The order of the levels of a sum of two powers

In the continuum in three dimensions, H = −∇² + V(r) (ħ = 1, mass ½), with V(r) = r − 0.2/r^(3/2). A level's label starts with its number of radial nodes plus one. In what order do the lowest levels come, and how short a proof does each step have?

Bounds are rounded outwards (lower ones down, upper ones up), and each staircase's heights away from the curve that it bounds, sometimes with an extra margin. Gaps between levels come from the printed numbers.

At a fixed energy ε, w = √r times the radial function obeys w″ = Qw in the variable ln r, with Q = (ℓ + ½)² + r²(V − ε). By Sturm's theorem its zeros count the sector's levels below ε, and raising Q can only remove zeros. So a staircase above Q can prove that one level is below ε, and a staircase below Q that the next is above. The table lists consecutive levels from a validated integration, with the running number of states, not counting spin. It then gives the uncertified kinetic energy, the gap to the next level, between the middles of their intervals and relative to the lower one's kinetic energy, a separating ε, and the fewest steps found for the two staircases, with at most 60 each and round radii.

level | E between | states | ⟨T⟩ | gap | ε | steps
1s | 2.1476 and 2.1477 | 1 | 0.886 | 128% | 2.9 | 5 + 4
1p | 3.281 and 3.282 | 4 | 1.16 | 59% | 3.6 | 9 + 11
2s | 3.961 and 3.962 | 5 | 1.43 | 17% | 4.13 | 35 + 24
1d | 4.197 and 4.198 | 10 | 1.44 | 43% | 4.4 | 12 + 8
2p | 4.822 and 4.823 | 13 | 1.66 | 12% | 4.96 | 33 + 28
1f | 5.013 and 5.014 | 20 | 1.70 | 24% | 5.14 | 16 + 24
3s | 5.419 and 5.420 | 21 | 1.89 | 8.9% | – | none found
2d | 5.587 and 5.588 | 26 | 1.90 | 9.3% | 5.71 | 33 + 26
1g | 5.764 and 5.765 | 35 | 1.95 | – | – | –

Three of these pairs of staircases are written out below. On a step of height ±k², let a be k times its length in ln r. Then y = w′/w becomes k(y + k tanh a)/(k + y tanh a) for +k², and k(y − k tan a)/(k + y tan a) for −k². A finite first step starts w at y = k, and the last step adds a zero if it's entered with y < −k. A wall is an infinitely high step, which starts w at zero or ends the count. Each row gives the radius where a step ends, its height (proved in interval arithmetic), a, the new y and the zeros so far. The proof itself uses unrounded a and y.

For 1p < 3.6, Q = 2.25 − 0.2√r − 3.6r² + r³, and a staircase above Q must give at least one zero:
r | height | a | y | zeros
0.83 | 2.26 | – | 1.503 | 0
1.2 | 0.16 | 0.1475 | 1.008 | 0
1.55 | −1.42 | 0.3050 | 0.4995 | 0
1.9 | −2.92 | 0.3479 | −0.1087 | 0
2.85 | −4.16 | 0.8270 | −2.468 | 0
3.3 | −1.38 | 0.1722 | −4.213 | 0
3.9 | 6.42 | 0.4233 | −9.538 | 0
5.4 | 54.28 | 2.398 | 8.382 | 1
∞ | wall | – | – | 1

For 2s > 3.6, Q = 0.25 − 0.2√r − 3.6r² + r³, and a staircase below Q must give at most one zero:
r | height | a | y | zeros
0.12 | 0.13 | – | 0.3606 | 0
0.255 | −0.07 | 0.1994 | 0.2408 | 0
0.4 | −0.39 | 0.2812 | 0.05436 | 0
0.54 | −0.79 | 0.2667 | −0.1854 | 0
0.71 | −1.38 | 0.3215 | −0.6087 | 0
0.91 | −2.17 | 0.3656 | −1.393 | 0
1.2 | −3.43 | 0.5123 | −4.219 | 0
3.3 | −6.98 | 2.673 | −1.592 | 1
3.8 | −3.39 | 0.2598 | −2.703 | 1
4.5 | 2.74 | 0.2799 | −4.059 | 1
∞ | 18.05 | – | k ≈ 4.249 | 1

For 1d < 4.4, Q = 6.25 − 0.2√r − 4.4r² + r³, and a staircase above Q must give at least one zero:
r | height | a | y | zeros
1.1 | 6.26 | – | 2.502 | 0
1.45 | 2.05 | 0.3955 | 1.835 | 0
1.75 | −0.19 | 0.08197 | 1.337 | 0
2 | −2.13 | 0.1949 | 0.8880 | 0
2.25 | −3.63 | 0.2244 | 0.4096 | 0
2.55 | −4.93 | 0.2779 | −0.2127 | 0
3.3 | −6.09 | 0.6363 | −2.174 | 0
3.7 | −3.71 | 0.2204 | −3.488 | 0
4.1 | 0.81 | 0.09239 | −5.295 | 0
4.7 | 12.45 | 0.4819 | −11.32 | 0
6.2 | 74.95 | 2.398 | 9.801 | 1
∞ | wall | – | – | 1

For 2p > 4.4, Q = 2.25 − 0.2√r − 4.4r² + r³, and a staircase below Q must give at most one zero:
r | height | a | y | zeros
0.58 | 0.8 | – | 0.8944 | 0
0.9 | −0.8 | 0.3930 | 0.3702 | 0
1.15 | −2.3 | 0.3717 | −0.2019 | 0
1.45 | −4.2 | 0.4751 | −1.323 | 0
1.8 | −6.5 | 0.5513 | −4.245 | 0
4.1 | −10.8 | 2.705 | −1.693 | 1
5 | −3.2 | 0.3550 | −3.630 | 1
∞ | 16.8 | – | k ≈ 4.099 | 1

For 1f < 5.14, Q = 12.25 − 0.2√r − 5.14r² + r³, and a staircase above Q must give at least one zero:
r | height | a | y | zeros
1.3 | 12.26 | – | 3.501 | 0
1.65 | 5.54 | 0.5612 | 2.675 | 0
1.9 | 2.5 | 0.2231 | 2.204 | 0
2.15 | 0.28 | 0.06541 | 1.760 | 0
2.35 | −1.86 | 0.1213 | 1.377 | 0
2.55 | −3.46 | 0.1519 | 0.9808 | 0
2.75 | −4.91 | 0.1673 | 0.5644 | 0
3 | −6.15 | 0.2158 | 0.01980 | 0
3.8 | −7.35 | 0.6409 | −1.992 | 0
4.1 | −5.63 | 0.1803 | −2.862 | 0
4.4 | −2.49 | 0.1114 | −3.812 | 0
4.7 | 2.1 | 0.09558 | −4.903 | 0
5.1 | 10.76 | 0.2679 | −6.643 | 0
5.7 | 29.97 | 0.6089 | −10.77 | 0
6.9 | 95.52 | 1.867 | 28.75 | 1
∞ | wall | – | – | 1

For 3s > 5.14, Q = 0.25 − 0.2√r − 5.14r² + r³, and a staircase below Q must give at most two zeros:
r | height | a | y | zeros
0.038 | 0.2 | – | 0.4472 | 0
0.12 | 0.1 | 0.3636 | 0.3734 | 0
0.225 | −0.1 | 0.1988 | 0.2502 | 0
0.295 | −0.3 | 0.1484 | 0.1576 | 0
0.36 | −0.5 | 0.1408 | 0.05559 | 0
0.44 | −0.8 | 0.1795 | −0.1055 | 0
0.53 | −1.2 | 0.2039 | −0.3387 | 0
0.59 | −1.5 | 0.1313 | −0.5195 | 0
0.66 | −1.9 | 0.1545 | −0.7800 | 0
0.75 | −2.4 | 0.1980 | −1.214 | 0
0.9 | −3.4 | 0.3362 | −2.413 | 0
1.1 | −4.9 | 0.4442 | −7.203 | 0
1.75 | −10.4 | 1.497 | 1.739 | 1
2 | −12.6 | 0.4740 | −0.06589 | 1
2.2 | −14.3 | 0.3604 | −1.501 | 1
2.5 | −16.6 | 0.5208 | −4.867 | 1
4.1 | −20.3 | 2.229 | 0.4011 | 2
4.4 | −17.7 | 0.2971 | −0.8618 | 2
4.7 | −14.5 | 0.2512 | −1.952 | 2
5 | −10 | 0.1957 | −2.938 | 2
5.4 | −3.7 | 0.1480 | −4.177 | 2
5.8 | 7.3 | 0.1931 | −5.192 | 2
6.6 | 21.9 | 0.6047 | −6.652 | 2
∞ | 63.3 | – | k ≈ 7.956 | 2